Binary alloy on the double hcp lattice, with V₁, V₁′, V₁″ and ε_A

The infinite double hcp lattice has sites (0,0,0), (0,0,2) of type A and (0,1,−1), (1,0,1) of type B, repeated with periods (1,1,0), (−1,2,0) and (0,0,4), with metric R² = x² + xy + y² + 2z². Each site has an occupation n = 0 or 1, and H = Σ V nᵢnⱼ, counting each pair once, with couplings labelled by symmetry class. A solute atom also costs ε_A on type A. A solute atom has n = 1, and a host atom n = 0.

class | R² | example | pairs per site
1 | 3 | (0,0,0) to (1,0,1), A–B | 3
1′ | 3 | (0,0,0) to (1,1,0), A–A | 3/2
1″ | 3 | (1,0,1) to (0,2,1), B–B | 3/2

Bound the least energy per site E₀ at each concentration θ from 0 to 1, for (V₁, V₁′, V₁″, ε_A) = (10, 6, 1, 4), (20, 20, 7, 11) and (6, 1, 5, 2).

With spatial averages θ = ⟨n⟩ and P = ⟨nᵢnⱼ⟩, the energy per site is E = 3V₁P₁ + (3/2)V₁′P₁′ + (3/2)V₁″P₁″ + (1/2)ε_A θ_A. An inequality that holds in every state of a small cluster can be averaged over all the cluster's symmetry images. That makes it a linear constraint on these moments in any configuration, periodic or not. Below, a, b, c, … are the values on a cluster's sites, in order, and brackets give the classes of their pairs. Coexisting domains of two structures attain the chord between their points (θ, E). Kanamori's method proves a chord to be E₀ by writing E minus the chord as a sum of nonnegative terms. Overall θ = (θ_A + θ_B)/2.

For (10, 6, 1, 4), E = 2θ_A + 30P₁ + 9P₁′ + (3/2)P₁″. A search of periodic cells suggests these structures, with moments (θ_A, θ_B, P₁, P₁′, P₁″):
I: the pure host; (0, 0, 0, 0, 0); θ = 0, E = 0
II: solute atoms only where 2x + 2y + 3z ≡ 1 mod 6 (12-site cell, space group Cmcm); (0, 1/3, 0, 0, 0); θ = 1/6, E = 0
III: solute atoms only where 2y + 3z ≡ 1, 3 mod 6 (12-site cell, space group Cmcm); (0, 2/3, 0, 0, 1/3); θ = 1/3, E = 1/2
IV: host atoms on type A and solute atoms on type B; (0, 1, 0, 0, 1); θ = 1/2, E = 3/2
V: host atoms only where 4x + 3z ≡ 0, 2, 4, 6 mod 12 (12-site cell, space group P6₃22); (1/3, 1, 1/3, 0, 1); θ = 2/3, E = 73/6
VI: host atoms only where 4x + 3z ≡ 0, 10 mod 12 (12-site cell, space group P6₃22); (2/3, 1, 2/3, 1/3, 1); θ = 5/6, E = 155/6
VII: the pure solute; (1, 1, 1, 1, 1); θ = 1, E = 85/2

Chord I–II is exact, as E = 2θ_A + 30P₁ + 9P₁′ + (3/2)P₁″ ≥ 0.
On the equilateral triangle a (1,0,1), b (2,1,1), c (0,2,1) [types BBB; all pairs in class 1″], the integer N = a+b+c has ⟨N⟩ = 3θ_B and ⟨N²⟩ = 3θ_B + 6P₁″, so (N−1)(N−2) ≥ 0 gives L₁ = 1 − 3θ_B + 3P₁″ ≥ 0.
Chord II–III is exact, as E − (3θ − 1/2) = (1/2)L₁ + (1/2)θ_A + 30P₁ + 9P₁′ ≥ 0.
On the equilateral triangle a (0,0,0), b (0,−1,1), c (1,0,1) [types ABB; ab, ac in class 1; bc in 1″], (a+b+c−1)(a+b+c−2) ≥ 0 gives L₂ = 1 − θ_A − 2θ_B + 2P₁ + P₁″ ≥ 0.
Chord III–IV is exact, as E − (6θ − 3/2) = (3/2)L₂ + (1/2)θ_A + 27P₁ + 9P₁′ ≥ 0.
On (0,0,0), (1,0,1) [types AB; in class 1], L₃ = ⟨(1−a)(1−b)⟩ = 1 − θ_A − θ_B + P₁ ≥ 0.
On (1,0,1), (0,2,1) [types BB; in class 1″], L₄ = ⟨(1−a)(1−b)⟩ = 1 − 2θ_B + P₁″ ≥ 0.
On (0,0,0), (1,1,0), (1,0,1) [types AAB; ac, bc in 1; ab in 1′], (a+b+c−1)(a+b+c−2) ≥ 0 gives L₅ = 1 − 2θ_A − θ_B + 2P₁ + P₁′ ≥ 0.
Chord IV–V is exact, as E − (64θ − 61/2) = 28L₃ + (3/2)L₄ + L₅ + 8P₁′ ≥ 0.
On (2,−1,0), (0,0,0), (1,1,0) [types AAA; all pairs in class 1′], (a+b+c−1)(a+b+c−2) ≥ 0 gives L₆ = 1 − 3θ_A + 3P₁′ ≥ 0.
Chord V–VI is exact, as E − (82θ − 85/2) = 30L₃ + (3/2)L₄ + 3L₆ + 8(1 − θ_B) ≥ 0.
On (0,0,0), (1,1,0) [types AA; in class 1′], L₇ = ⟨(1−a)(1−b)⟩ = 1 − 2θ_A + P₁′ ≥ 0.
Chord VI–VII is exact, as E − (100θ − 115/2) = 30L₃ + (3/2)L₄ + 9L₇ + 17(1 − θ_B) ≥ 0.

The formation energies E − (85/2)θ are −85/12 (II), −41/3 (III), −79/4 (IV), −97/6 (V) and −115/12 (VI). A linear program at fixed θ also bounds E₀, starting from the range that the one-site moments leave each term alone (Fréchet's inequalities). The table gives its bound at the θ of II, III, IV, V and VI as larger clusters are admitted, and the worst gap there, relative to the 77/8 by which IV beats a random arrangement with the same θ, which has E = 89/8.

θ | 1/6 | 1/3 | 1/2 | 2/3 | 5/6 | gap
each term alone (Fréchet) | 0 | 1/3 | 1 | 12 | 155/6 | 5.2%
plus L on ≤ 3 sites | 0 | 1/2 | 3/2 | 73/6 | 155/6 | 0

For (20, 20, 7, 11), E = (11/2)θ_A + 60P₁ + 30P₁′ + (21/2)P₁″. The candidates are:
I: θ = 0, E = 0
II: θ = 1/6, E = 0
VIII: solute atoms only at (0,0,0), (0,2,1), (0,0,2), (2,0,3), with periods (2,2,0), (−2,4,0), (0,0,4) (16-site cell, space group P6₃/mmc); (1/4, 1/4, 0, 0, 0); θ = 1/4, E = 11/8
IX: solute atoms only where 4x − y ≡ 0, 2, 7, 8, 10, 11, 13, 14, 19 mod 21 (28-site cell, space group P6₃/m); (1/7, 4/7, 0, 0, 2/7); θ = 5/14, E = 53/14
IV: θ = 1/2, E = 21/2
V: θ = 2/3, E = 97/3
VI: θ = 5/6, E = 385/6
VII: θ = 1, E = 106

Chord I–II is exact, as E = (11/2)θ_A + 60P₁ + 30P₁′ + (21/2)P₁″ ≥ 0.
On the regular tetrahedron a (0,0,0), b (0,−1,1), c (1,0,1), d (−1,1,1) [types ABBB; ab, ac, ad in 1; bc, bd, cd in 1″], N = a+b+c+d has ⟨N⟩ = θ_A + 3θ_B and ⟨N²⟩ = θ_A + 3θ_B + 6P₁ + 6P₁″, so (N−1)(N−2) ≥ 0 gives L₈ = 1 − θ_A − 3θ_B + 3P₁ + 3P₁″ ≥ 0.
Chord II–VIII is exact, as E − ((33/2)θ − 11/4) = (11/4)L₈ + (207/4)P₁ + 30P₁′ + (9/4)P₁″ ≥ 0.
On the regular tetrahedron a (2,−1,0), b (0,0,0), c (1,1,0), d (1,0,1) [types AAAB; ad, bd, cd in 1; ab, ac, bc in 1′], N = a+b+c+d has ⟨N⟩ = 3θ_A + θ_B and ⟨N²⟩ = 3θ_A + θ_B + 6P₁ + 6P₁′, so (N−1)(N−2) ≥ 0 gives L₉ = 1 − 3θ_A − θ_B + 3P₁ + 3P₁′ ≥ 0.
Chord VIII–IX is exact, as E − ((45/2)θ − 17/4) = (7/2)L₈ + (3/4)L₉ + (189/4)P₁ + (111/4)P₁′ ≥ 0.
Chord IX–IV is exact, as E − (47θ − 13) = (21/2)L₂ + (5/2)L₉ + (63/2)P₁ + (45/2)P₁′ ≥ 0.
Chord IV–V is exact, as E − (131θ − 55) = (147/4)L₃ + (21/2)L₄ + (31/4)L₉ + (27/4)P₁′ ≥ 0.
Chord V–VI is exact, as E − (191θ − 95) = 60L₃ + (21/2)L₄ + 10L₆ + (29/2)(1 − θ_B) ≥ 0.
Chord VI–VII is exact, as E − (251θ − 145) = 60L₃ + (21/2)L₄ + 30L₇ + (89/2)(1 − θ_B) ≥ 0.
The formation energies E − 106θ are −53/3 (II), −201/8 (VIII), −477/14 (IX), −85/2 (IV), −115/3 (V) and −145/6 (VI).

For (6, 1, 5, 2), E = θ_A + 18P₁ + (3/2)P₁′ + (15/2)P₁″. The candidates are:
I: θ = 0, E = 0
II: θ = 1/6, E = 0
VIII: θ = 1/4, E = 1/4
X: solute atoms only where 2x + 2y + 5z ≡ 0, 1, 2 mod 10 (20-site cell, space group Cmcm); (2/5, 1/5, 0, 2/15, 0); θ = 3/10, E = 3/5
XI: solute atoms on type A and host atoms on type B; (1, 0, 0, 1, 0); θ = 1/2, E = 5/2
XII: host atoms only where 2x + 2y + 3z ≡ 1, 3 mod 6 (12-site cell, space group Cmcm); (1, 1/3, 1/3, 1, 0); θ = 2/3, E = 17/2
XIII: host atoms only where 2x + 3z ≡ 1 mod 6 (12-site cell, space group Cmcm); (1, 2/3, 2/3, 1, 1/3); θ = 5/6, E = 17
VII: θ = 1, E = 28

Chord I–II is exact, as E = θ_A + 18P₁ + (3/2)P₁′ + (15/2)P₁″ ≥ 0.
Chord II–VIII is exact, as E − (3θ − 1/2) = (1/2)L₈ + (33/2)P₁ + (3/2)P₁′ + 6P₁″ ≥ 0.
Chord VIII–X is exact, as E − (7θ − 3/2) = L₈ + (1/2)L₉ + (27/2)P₁ + (9/2)P₁″ ≥ 0.
On the rhombus a (0,1,−1), b (0,0,0), c (1,1,0), d (1,0,1) [types BAAB; ab, ac, bd, cd in 1; bc in 1′; ad in a further class 4″, with R² = 9], N = a+b+c+d has ⟨N⟩ = 2θ_A + 2θ_B and ⟨N²⟩ = 2θ_A + 2θ_B + 8P₁ + 2P₁′ + 2P₄″, so (N−1)(N−2) ≥ 0 gives 1 − 2θ_A − 2θ_B + 4P₁ + P₁′ + P₄″ ≥ 0. On the tetrahedron a (0,1,−1), b (1,0,1), c (−1,1,1), d (0,2,1) [types BBBB; bc, bd, cd in 1″; ab, ac, ad in 4″], N = b+c+d−a has ⟨N⟩ = 2θ_B and ⟨N²⟩ = 4θ_B + 6P₁″ − 6P₄″, so N(N−1) ≥ 0 gives θ_B + 3P₁″ − 3P₄″ ≥ 0. Adding these two with weights 3 and 1 cancels P₄″ and leaves L₁₀ = 3 − 6θ_A − 5θ_B + 12P₁ + 3P₁′ + 3P₁″ ≥ 0.
Chord X–XI is exact, as E − ((19/2)θ − 9/4) = (3/4)L₈ + (1/2)L₁₀ + (39/4)P₁ + (15/4)P₁″ ≥ 0.
Chord XI–XII is exact, as E − (36θ − 31/2) = 12L₃ + (3/2)L₇ + 2L₈ + (3/2)P₁″ ≥ 0.
Chord XII–XIII is exact, as E − (51θ − 51/2) = (5/2)L₁ + 18L₃ + (3/2)L₇ + (7/2)(1 − θ_A) ≥ 0.
Chord XIII–VII is exact, as E − (66θ − 38) = 18L₃ + (15/2)L₄ + (3/2)L₇ + 11(1 − θ_A) ≥ 0.
The formation energies E − 28θ are −14/3 (II), −27/4 (VIII), −39/5 (X), −23/2 (XI), −61/6 (XII) and −19/3 (XIII).

The searches whose results were kept took 0.6 s.